Levels of a shifted logarithmic potential, bounded by its classical partition function

In the continuum in three dimensions, H = −∇² + V(r) (ħ = 1, mass ½), with V(r) = 2 ln(1 + r). Bound the lowest level E for ℓ = 0, 1, 2, 4, 7, 9 and 10, from integrals of the Boltzmann factor e^(−tV). Errors, in brackets, are relative to the kinetic energy.

Bounds are rounded outwards (lower ones down, upper ones up). Errors come from the printed numbers, unless stated otherwise.

Dividing out r^ℓ makes each of these levels a ground state in D = 3 + 2ℓ dimensions. There the classical partition function is Z = cJ/t^(D/2), with J = ∫r^(D−1) e^(−tV) dr and c = 2^(1−D)/Γ(D/2). Golden–Thompson gives e^(−tE) ≤ Z for every t (Symanzik's bound). One can instead bound the kinetic energy by the density's entropy (log-Sobolev), and then use Gibbs' variational principle. That raises the bound to E ≥ (D ln(e/2) − ln Z)/t, which is exact for an oscillator. For comparison, Hardy's inequality gives E ≥ min[V + 0.25(D − 2)²/r²]. From above, ψ = e^(−tV/2) has the energy ⟨V⟩ + 0.25t²⟨V′²⟩, where V′ = 2/(1 + r). Integrals are enclosed in interval arithmetic, and errors are measured from the middle of a validated node count's interval.

For ℓ = 0, D = 3, c = 1/(2√π) and 2.5574 < E < 2.5575, with a kinetic energy near 0.606.
- Hardy's inequality gives the minimum of V + 0.25/r², at r ≈ 0.76, so E ≥ 1.563 (164%).
- Symanzik, at t = 3: J ≈ 0.033333 and ln Z ≈ −6.3146, so E ≥ 2.104 (75%).
- Log-Sobolev, at t = 2.7: J ≈ 0.0557041, so tE is at least about 0.92056 + 5.64309, and E ≥ 2.430 (21%). Numerically, Gibbs' step causes 87% of the unrounded error.
- The trial state, at t = 2.4: ⟨V⟩ ≈ 2.3517 and ⟨V′²⟩ ≈ 0.724138, so E ≤ 3.395 (138%).

The log-Sobolev bound in the other sectors:
ℓ | c | t | J | ln Z | lower
1 | 1/(12√π) | 3.7 | 0.019342 | −10.2736 | 3.191 (18%)
2 | 1/(120√π) | 4.7 | 0.0093348 | −15.4503 | 3.744 (16%)
4 | 1/(30240√π) | 6.7 | 0.0034045 | −27.0335 | 4.538 (13%)
7 | 1/(518918400√π) | 9.8 | 0.00080350 | −47.1664 | 5.345 (10%)
9 | 1/(670442572800√π) | 11.8 | 0.00047403 | −61.3729 | 5.747 (9.3%)
10 | 1/(28158588057600√π) | 13 | 0.00014493 | −69.8774 | 5.918 (9.3%)

The other two lower bounds, the trial state's upper bound, and the true level with its uncertified kinetic energy:
ℓ | Hardy | Symanzik | trial state | E between | ⟨T⟩
1 | 2.752 (79%) | 2.794 (73%) | 4.212 (125%) | 3.3187 and 3.3188 | 0.717
2 | 3.465 (52%) | 3.304 (72%) | 4.786 (118%) | 3.8666 and 3.8667 | 0.779
4 | 4.393 (30%) | 4.049 (71%) | 5.600 (112%) | 4.6482 and 4.6483 | 0.847
7 | 5.273 (18%) | 4.818 (69%) | 6.416 (109%) | 5.4385 and 5.4386 | 0.895
9 | 5.698 (15%) | 5.206 (69%) | 6.820 (108%) | 5.8321 and 5.8322 | 0.913
10 | 5.880 (13%) | 5.375 (68%) | 6.995 (108%) | 6.0032 and 6.0033 | 0.920

Hardy beats Symanzik for ℓ = 2, 4, 7, 9 and 10, but never beats log-Sobolev here.